An exotic atom with two τ⁻, one p̄ and one K⁻ around a charge 4

Two τ⁻, one p̄ and one K⁻, with masses rounded to 11/3, 15/8 and 1, move in the continuum around a fixed point charge, with Coulomb forces alone: H = Σ (pᵢ²/(2mᵢ) − 4/rᵢ) + Σ 1/rᵢⱼ. The τ⁻ are spin-½ fermions. Bound the lowest energy E.

Final and intermediate bounds are rounded outwards (lower ones down, upper ones up). Gaps come from the printed bounds.

1. No repulsion. The 1s orbitals have exponents 44/3, 15/2 and 4 and energies −88/3, −15 and −8, so E ≥ −2·(88/3) − 15 − 8 = −245/3 ≥ −81.67.

2. Pair projections. By Cauchy–Schwarz, 1/rᵢⱼ is at least 1/⟨rᵢⱼ⟩ times the projector on both being in 1s. For 1s exponents a and b, ⟨r⟩ = 3/(2a) + 3/(2b) − (3a² + 7ab + 3b²)/(2(a + b)³). With lengths in units of 1/4:
τ⁻τ⁻: ⟨r⟩ = 35/(16·(11/3)) ≤ 0.5966, and 4/0.5966 ≥ 6.704
τ⁻p̄: ⟨r⟩ = 3/(22/3) + 3/(15/4) − (3·(11/3)² + 7·(11/3)·(15/8) + 3·(15/8)²)/(2·(133/24)³) ≤ 0.9183, and 4/0.9183 ≥ 4.355
τ⁻K⁻: ⟨r⟩ = 3/(22/3) + 3/2 − (3·(11/3)² + 7·(11/3) + 3·1²)/(2·(14/3)³) ≤ 1.570, and 4/1.570 ≥ 2.547
p̄K⁻: ⟨r⟩ = 3/(15/4) + 3/2 − (3·(15/8)² + 7·(15/8) + 3·1²)/(2·(23/8)³) ≤ 1.739, and 4/1.739 ≥ 2.300
Leaving 1s costs at least 22 for τ⁻, 11.25 for p̄ and 6 for K⁻. The projectors commute, so it's enough to list the extra energy by how many of each species stay in 1s:
(2, 1, 1): 6.704 + 2·4.355 + 2·2.547 + 2.300 = 22.808
(2, 1, 0): 6 + 6.704 + 2·4.355 = 21.414
(2, 0, 1): 11.25 + 6.704 + 2·2.547 = 23.048
(2, 0, 0): 11.25 + 6 + 6.704 = 23.954
(1, 1, 1): 22 + 4.355 + 2.547 + 2.300 = 31.202
In all other cases the excitations alone cost more than the first row. The least is at (2, 1, 0), so E ≥ −245/3 + 21.414 ≥ −60.26.

3. A trial state. The orbital e^(−ar) has ⟨p²⟩ = a² and ⟨1/r⟩ = a, and repels e^(−br) by ab(a² + 3ab + b²)/(a + b)³. Use e^(−13.3r) for τ⁻, e^(−5r) for p̄ and e^(−r) for K⁻, with opposite spins for the two τ⁻.
τ⁻: 13.3²/(22/3) − 4·13.3 ≤ −29.07
p̄: 5²/(15/4) − 4·5 ≤ −13.33
K⁻: 1²/2 − 4 = −3.5
τ⁻τ⁻: ⟨1/r⟩ = 5·13.3/8 ≤ 8.313
τ⁻p̄: ⟨1/r⟩ = 13.3·5·(13.3² + 3·13.3·5 + 5²)/18.3³ ≤ 4.356
τ⁻K⁻: ⟨1/r⟩ = 13.3·(13.3² + 3·13.3 + 1²)/14.3³ ≤ 0.991
p̄K⁻: ⟨1/r⟩ = 5·(5² + 3·5 + 1²)/6³ ≤ 0.950
E ≤ −2·29.07 − 13.33 − 3.5 + 8.313 + 2·4.356 + 2·0.991 + 0.950 ≤ −55.01.

Result: −60.26 ≤ E ≤ −55.01. The gap is 19.7% of the trial energy's rise above step 1, 26.66. The trial orbitals correspond to charges of about 3.63 for τ⁻, 2.67 for p̄ and 1.00 for K⁻. Step 2 is limited by the escape of one K⁻ from 1s, which saves 1.394 against (2, 1, 1).

Second case. Two τ⁻, one p̄ and one K⁻, with masses rounded to 11/3, 15/8 and 1, move in the continuum around a fixed point charge, with Coulomb forces alone: H = Σ (pᵢ²/(2mᵢ) − 5/rᵢ) + Σ 1/rᵢⱼ.

1. No repulsion. The 1s orbitals have exponents 55/3, 75/8 and 5 and energies −275/6, −375/16 and −25/2, so E ≥ −2·(275/6) − 375/16 − 25/2 = −6125/48 ≥ −127.61.

2. Pair projections. With lengths in units of 1/5:
τ⁻τ⁻: ⟨r⟩ = 35/(16·(11/3)) ≤ 0.5966, and 5/0.5966 ≥ 8.380
τ⁻p̄: ⟨r⟩ = 3/(22/3) + 3/(15/4) − (3·(11/3)² + 7·(11/3)·(15/8) + 3·(15/8)²)/(2·(133/24)³) ≤ 0.9183, and 5/0.9183 ≥ 5.444
τ⁻K⁻: ⟨r⟩ = 3/(22/3) + 3/2 − (3·(11/3)² + 7·(11/3) + 3·1²)/(2·(14/3)³) ≤ 1.570, and 5/1.570 ≥ 3.184
p̄K⁻: ⟨r⟩ = 3/(15/4) + 3/2 − (3·(15/8)² + 7·(15/8) + 3·1²)/(2·(23/8)³) ≤ 1.739, and 5/1.739 ≥ 2.875
Leaving 1s costs at least 34.37 for τ⁻, 17.57 for p̄ and 9.37 for K⁻.
(2, 1, 1): 8.380 + 2·5.444 + 2·3.184 + 2.875 = 28.511
(2, 1, 0): 9.37 + 8.380 + 2·5.444 = 28.638
(2, 0, 1): 17.57 + 8.380 + 2·3.184 = 32.318
(2, 0, 0): 17.57 + 9.37 + 8.380 = 35.32
(1, 1, 1): 34.37 + 5.444 + 3.184 + 2.875 = 45.873
In all other cases the excitations alone cost more than the first row. The least is at (2, 1, 1), so E ≥ −6125/48 + 28.511 ≥ −99.10.

3. A trial state. Use e^(−17r) for τ⁻, e^(−7r) for p̄ and e^(−2.4r) for K⁻, with opposite spins for the two τ⁻.
τ⁻: 17²/(22/3) − 5·17 ≤ −45.59
p̄: 7²/(15/4) − 5·7 ≤ −21.93
K⁻: 2.4²/2 − 5·2.4 = −9.12
τ⁻τ⁻: ⟨1/r⟩ = 5·17/8 = 10.625
τ⁻p̄: ⟨1/r⟩ = 17·7·(17² + 3·17·7 + 7²)/24³ ≤ 5.983
τ⁻K⁻: ⟨1/r⟩ = 17·2.4·(17² + 3·17·2.4 + 2.4²)/19.4³ ≤ 2.332
p̄K⁻: ⟨1/r⟩ = 7·2.4·(7² + 3·7·2.4 + 2.4²)/9.4³ ≤ 2.128
E ≤ −2·45.59 − 21.93 − 9.12 + 10.625 + 2·5.983 + 2·2.332 + 2.128 ≤ −92.84.

Result: −99.10 ≤ E ≤ −92.84. The gap is 18.0% of the trial energy's rise above step 1, 34.77. The trial orbitals correspond to charges of about 4.64 for τ⁻, 3.73 for p̄ and 2.40 for K⁻.

Third case. Two τ⁻, one p̄ and one K⁻, with masses rounded to 11/3, 15/8 and 1, move in the continuum around a fixed point charge, with Coulomb forces alone: H = Σ (pᵢ²/(2mᵢ) − 10/rᵢ) + Σ 1/rᵢⱼ.

1. No repulsion. The 1s orbitals have exponents 110/3, 75/4 and 10 and energies −550/3, −375/4 and −50, so E ≥ −2·(550/3) − 375/4 − 50 = −6125/12 ≥ −510.42.

2. Pair projections. With lengths in units of 1/10:
τ⁻τ⁻: ⟨r⟩ = 35/(16·(11/3)) ≤ 0.5966, and 10/0.5966 ≥ 16.761
τ⁻p̄: ⟨r⟩ = 3/(22/3) + 3/(15/4) − (3·(11/3)² + 7·(11/3)·(15/8) + 3·(15/8)²)/(2·(133/24)³) ≤ 0.9183, and 10/0.9183 ≥ 10.889
τ⁻K⁻: ⟨r⟩ = 3/(22/3) + 3/2 − (3·(11/3)² + 7·(11/3) + 3·1²)/(2·(14/3)³) ≤ 1.570, and 10/1.570 ≥ 6.369
p̄K⁻: ⟨r⟩ = 3/(15/4) + 3/2 − (3·(15/8)² + 7·(15/8) + 3·1²)/(2·(23/8)³) ≤ 1.739, and 10/1.739 ≥ 5.750
Leaving 1s costs at least 137.5 for τ⁻, 70.31 for p̄ and 37.5 for K⁻.
(2, 1, 1): 16.761 + 2·10.889 + 2·6.369 + 5.750 = 57.027
(2, 1, 0): 37.5 + 16.761 + 2·10.889 = 76.039
(2, 0, 1): 70.31 + 16.761 + 2·6.369 = 99.809
(1, 1, 1): 137.5 + 10.889 + 6.369 + 5.750 = 160.508
In all other cases the excitations alone cost more than the first row. The least is at (2, 1, 1), so E ≥ −6125/12 + 57.027 ≥ −453.39.

3. A trial state. Use e^(−35r) for τ⁻, e^(−16r) for p̄ and e^(−8r) for K⁻, with opposite spins for the two τ⁻.
τ⁻: 35²/(22/3) − 10·35 ≤ −182.95
p̄: 16²/(15/4) − 10·16 ≤ −91.73
K⁻: 8²/2 − 10·8 = −48
τ⁻τ⁻: ⟨1/r⟩ = 5·35/8 = 21.875
τ⁻p̄: ⟨1/r⟩ = 35·16·(35² + 3·35·16 + 16²)/51³ ≤ 13.345
τ⁻K⁻: ⟨1/r⟩ = 35·8·(35² + 3·35·8 + 8²)/43³ ≤ 7.498
p̄K⁻: ⟨1/r⟩ = 16·8·(16² + 3·16·8 + 8²)/24³ ≤ 6.519
E ≤ −2·182.95 − 91.73 − 48 + 21.875 + 2·13.345 + 2·7.498 + 6.519 = −435.55.

Result: −453.39 ≤ E ≤ −435.55. The gap is 23.8% of the trial energy's rise above step 1, 74.87. The trial orbitals correspond to charges of about 9.55 for τ⁻, 8.53 for p̄ and 8.00 for K⁻.